A Delsarte–Yudin test of the axes through the tensor product of simplices with 5 and 8 vertices as a ground state of exp(−2r²) on ℝP²⁷

N = 40 undirected axes in ℝ²⁸ act as classical particles. Two at an angle θ have the distance r = sin θ. The energy E sums exp(−2r²) over all 780 pairs, and E₀ is its minimum. The candidate is the axes through the tensor products of unit vectors to the vertices of regular simplices of 5 and 8 points.

Bounds are rounded outwards (lower ones down, upper ones up). Unlike other decimals, differences from a bound (also as percentages) use its printed value.

Inner products multiply. Changing a factor contributes −1/4 and −1/7 respectively, in 4 and 7 ways. For axes these inner products are squared.

With t = cos²θ, a pair has f(t) = exp(2t − 2). The zonal polynomials of ℝP²⁷ are P₁ = (28t − 1)/27, P₂ = (320t² − 60t + 1)/261, P₃ = (13056t³ − 5440t² + 480t − 5)/8091, P₄ = (620160t⁴ − 434112t³ + 85680t² − 4760t + 35)/267003, P₅ = (107008t⁵ − 109440t⁴ + 36480t³ − 4560t² + 180t − 1)/29667, … Decimals are calculated from unrounded values, and then rounded.
t | partners n | f | P₁ | P₂ | P₃ | P₄ | P₅
1/784 | 28 | 0.135681 | −1/28 | 17/4802 | −0.00054339 | 0.00010886 | −2.6216×10⁻⁵
1/49 | 7 | 0.1409735 | −1/63 | −73/208887 | 0.00032643 | −0.00011251 | 3.5923×10⁻⁵
1/16 | 4 | 0.153355 | 1/36 | −1/174 | 37/43152 | −9.1137×10⁻⁵ | −153/20252672
So E/N = ½ Σ n f = 2.699651. The candidate's structure factors S_k = 1 + Σ n P_k are S₁ = 0, S₂ = 10680/9947, S₃ = 0.99050, S₄ = 1.0019, S₅ = 0.99949, so it's a 1-design. Any configuration's S_k are sums of squares, and for h = Σ c_k P_k,
2E/N = 40c₀ − h(1) + Σ n (f − h) + Σ_(k≥1) c_k S_k.
A bound needs h ≤ f and c₁, c₂, … ≥ 0.

Interpolating f at its own 1/784, 1/784, 1/49, 1/49, 1/16, 1/16 gives Newton coefficients 0.135681, 0.2713619, 0.2748565, 0.1844093, 0.09414202, 0.0381799, and h = 0.1460809 + 0.3181874 P₁ + 0.2951641 P₂ + 0.1597858 P₃ + 0.05560308 P₄ + 0.01058503 P₅. It proves E₀/N ≥ 2.4289, and misses the candidate by (c₂S₂ + c₃S₃ + c₄S₄ + c₅S₅)/2 ≈ 0.271.

With S₁ = 0 the 39 partners have the mean t = 1/91, so Jensen's inequality suggests a tangent there. At t = 1/91, f = 0.1383426 and f′ = 0.2766852, so the tangent is h = 0.1451837 + 0.2668036 P₁. The slack f − h = (t − 1/91)² f⁽²⁾(ξ)/2 is nonnegative, like every derivative of f. Hence E₀/N ≥ (40c₀ − h(1))/2 ≈ (40 × 0.1451837 − 0.4119873)/2, and
2.69768 ≤ E₀/N ≤ 2.69966.

These bounds differ by 0.00198, which is 1.3% of the 0.149 saved over random positions. Of the slack, 18.4% comes from t = 1/784, 4.4% from t = 1/49 and 77.2% from t = 1/16. The candidate is not a ground state: numerical descent reaches a verified E/N ≤ 2.69778, which is below the candidate's E/N by 0.00187, or 94% of the gap. So 2.69768 ≤ E₀/N ≤ 2.69778.